20 bosons with inverse-square, Coulomb and linear forces in 3D

In the 3D continuum (ħ = 1), 20 bosons have H = Σ pᵢ²/2 + Σ (1/(5rᵢⱼ²) − 1/rᵢⱼ + rᵢⱼ/2), with 190 pairs. Bound the lowest energy E at zero total momentum.

Final and intermediate bounds are rounded outwards (lower ones down, upper ones up), with their coefficients rounded in the safe direction. Gaps come from the printed numbers.

1. Hall and Post's identity. At zero total momentum Σ pᵢ² = Σ (pᵢ − pⱼ)²/20, so H is 1/10 of a sum over pairs of h = −∇² + 2/r² − 10/r + 5r.

2. A Coulomb envelope. Positive powers of r are convex in 1/r, so they lie above their tangents, and −∇² − g/r ≥ −g²/(2ℓ + 2)² at angular momentum ℓ. The term 2/r² acts as ℓ = 1.
Touching at r = 0.7, h ≥ −∇² + 2/r² + 7 − 12.45/r ≥ 7 − 12.45²/16 ≥ −2.69.
So E ≥ 19(−2.69) ≥ −51.2.

3. Local energies. If φu > 0 and Q = r(h − ε)(φu)/φ ≥ 0, then h ≥ ε at that angular momentum, by Barta's inequality. The polynomial u is the series solution of Q = 0, cut off and rounded down.
ε = −2.3, φ = r·exp(−3.6r): Q = −ru″ − (4 − 7.2r)u′ + (4.4 − 10.66r + 5r²)u.
Then u = 1 + 1.1r gives Q ≥ 2.1r − 6.73r² + 5.5r³ ≥ 0, as 6.73² ≤ 4·2.1·5.5.
ε = −2.10, φ = r·exp(−4.2r): Q = −ru″ − (4 − 8.4r)u′ + (6.8 − 15.54r + 5r²)u.
Then u = 1 + 1.7r + 1.03r² gives Q ≥ 2.89r² − 7.507r³ + 5.15r⁴ ≥ 0, as 7.507² ≤ 4·2.89·5.15.
ε = −2.00, φ = r·exp(−4.7r): Q = −ru″ − (4 − 9.4r)u′ + (8.8 − 20.09r + 5r²)u.
Then u = 1 + 2.2r + 1.99r² + 0.873r³ gives Q ≥ 0.05r + 0.012r² + 3.321r³ − 7.589r⁴ + 4.365r⁵ ≥ 0, as 7.589² ≤ 4·3.321·4.365.
ε = −1.96, φ = r·exp(−5.1r): Q = −ru″ − (4 − 10.2r)u′ + (10.4 − 24.05r + 5r²)u.
Then u = 1 + 2.6r + 2.95r² + 1.85r³ + 0.639r⁴ gives Q ≥ 0.01r + 0.03r² + 0.0105r³ + 2.974r⁴ − 6.118r⁵ + 3.195r⁶ ≥ 0, as 6.118² ≤ 4·2.974·3.195.
The first polynomial gives E ≥ 19(−2.3) = −43.7, and the last E ≥ 19(−1.96) ≥ −37.3.

4. A trial state. With all 20 in exp(−r²/2), the relative motion has the oscillator energy 57/2, half of it kinetic, and Σ⟨1/rᵢⱼ²⟩ = 190, Σ⟨1/rᵢⱼ⟩ = 190·√(2/π) ≥ 151.59 and Σ⟨rᵢⱼ⟩ = 190·2√(2/π) ≤ 303.20.

5. The upper bound. Stretching that state by t gives ⟨H⟩ ≤ 209/(4t²) − 151.59/t + 151.6t. At t = 0.54, E ≤ −19.6.

Result: −37.3 ≤ E ≤ −19.6. Relative to the trial state's kinetic energy, (57/4)/0.54² ≈ 48.9, the gaps are 64.6% (Coulomb envelope), 49.3% (first polynomial) and 36.2% (last polynomial). The pair's numerical solution, which guided each ε, would give −36.6 (uncertified).

Second case. 20 bosons have H = Σ pᵢ²/2 + Σ (1/(5rᵢⱼ²) − 4/rᵢⱼ + rᵢⱼ), with 190 pairs.

1. Hall and Post's identity. At zero total momentum Σ pᵢ² = Σ (pᵢ − pⱼ)²/20, so H is 1/10 of a sum over pairs of h = −∇² + 2/r² − 40/r + 10r.

2. A Coulomb envelope. The term 2/r² acts as ℓ = 1.
Touching at r = 0.2, h ≥ −∇² + 2/r² + 4 − 40.4/r ≥ 4 − 40.4²/16 = −98.01.
So E ≥ 19(−98.01) ≥ −1862.2.

3. Local energies.
ε = −99.1, φ = r·exp(−11r): Q = −ru″ − (4 − 22r)u′ + (4 − 21.9r + 10r²)u.
Then u = 1 + r gives Q ≥ 4.1r − 11.9r² + 10r³ ≥ 0, as 11.9² ≤ 4·4.1·10.
ε = −97.80, φ = r·exp(−11r): Q = −ru″ − (4 − 22r)u′ + (4 − 23.2r + 10r²)u.
Then u = 1 + r + 0.28r² gives Q ≥ 0.24r² + 3.50r³ + 2.8r⁴ ≥ 0.
The first polynomial gives E ≥ 19(−99.1) = −1882.9, and the last E ≥ 19(−97.80) = −1858.2.

4. A trial state. As in the last case.

5. The upper bound. Stretching that state by t gives ⟨H⟩ ≤ 209/(4t²) − 606.36/t + 303.2t. At t = 0.17, E ≤ −1707.3.

Result: −1858.2 ≤ E ≤ −1707.3. Relative to the trial state's kinetic energy, (57/4)/0.17² ≈ 493, the gaps are 31.4% (Coulomb envelope), 35.6% (first polynomial) and 30.6% (last polynomial). The pair's numerical solution would give −1852.8 (uncertified).

Third case. 20 bosons have H = Σ pᵢ²/2 + Σ (1/(5rᵢⱼ²) − 2/rᵢⱼ + 4rᵢⱼ), with 190 pairs.

1. Hall and Post's identity. At zero total momentum Σ pᵢ² = Σ (pᵢ − pⱼ)²/20, so H is 1/10 of a sum over pairs of h = −∇² + 2/r² − 20/r + 40r.

2. A Coulomb envelope. The term 2/r² acts as ℓ = 1.
Touching at r = 0.33, h ≥ −∇² + 2/r² + 26.4 − 24.356/r ≥ 26.4 − 24.356²/16 ≥ −10.68.
So E ≥ 19(−10.68) ≥ −203.0.

3. Local energies.
ε = −9.0, φ = r·exp(−7.3r): Q = −ru″ − (4 − 14.6r)u′ + (9.2 − 44.29r + 40r²)u.
Then u = 1 + 2.3r gives Q ≥ 10.45r − 61.87r² + 92r³ ≥ 0, as 61.87² ≤ 4·10.45·92.
ε = −8.3, φ = r·exp(−8.4r): Q = −ru″ − (4 − 16.8r)u′ + (13.6 − 62.26r + 40r²)u.
Then u = 1 + 3.4r + 4.11r² gives Q ≥ 22.30r² − 119.9r³ + 164.4r⁴ ≥ 0, as 119.9² ≤ 4·22.30·164.4.
ε = −8.00, φ = r·exp(−9.4r): Q = −ru″ − (4 − 18.8r)u′ + (17.6 − 80.36r + 40r²)u.
Then u = 1 + 4.4r + 7.98r² + 7.05r³ gives Q ≥ 0.012r² + 56.42r³ − 247.4r⁴ + 282r⁵ ≥ 0, as 247.4² ≤ 4·56.42·282.
The first polynomial gives E ≥ 19(−9.0) = −171, and the last E ≥ 19(−8.00) = −152.

4. A trial state. As in the last case.

5. The upper bound. Stretching that state by t gives ⟨H⟩ ≤ 209/(4t²) − 303.18/t + 1212.8t. At t = 0.27, E ≤ −78.6.

Result: −152 ≤ E ≤ −78.6. Relative to the trial state's kinetic energy, (57/4)/0.27² ≈ 195, the gaps are 63.8% (Coulomb envelope), 47.4% (first polynomial) and 37.6% (last polynomial). The pair's numerical solution would give −146.2 (uncertified).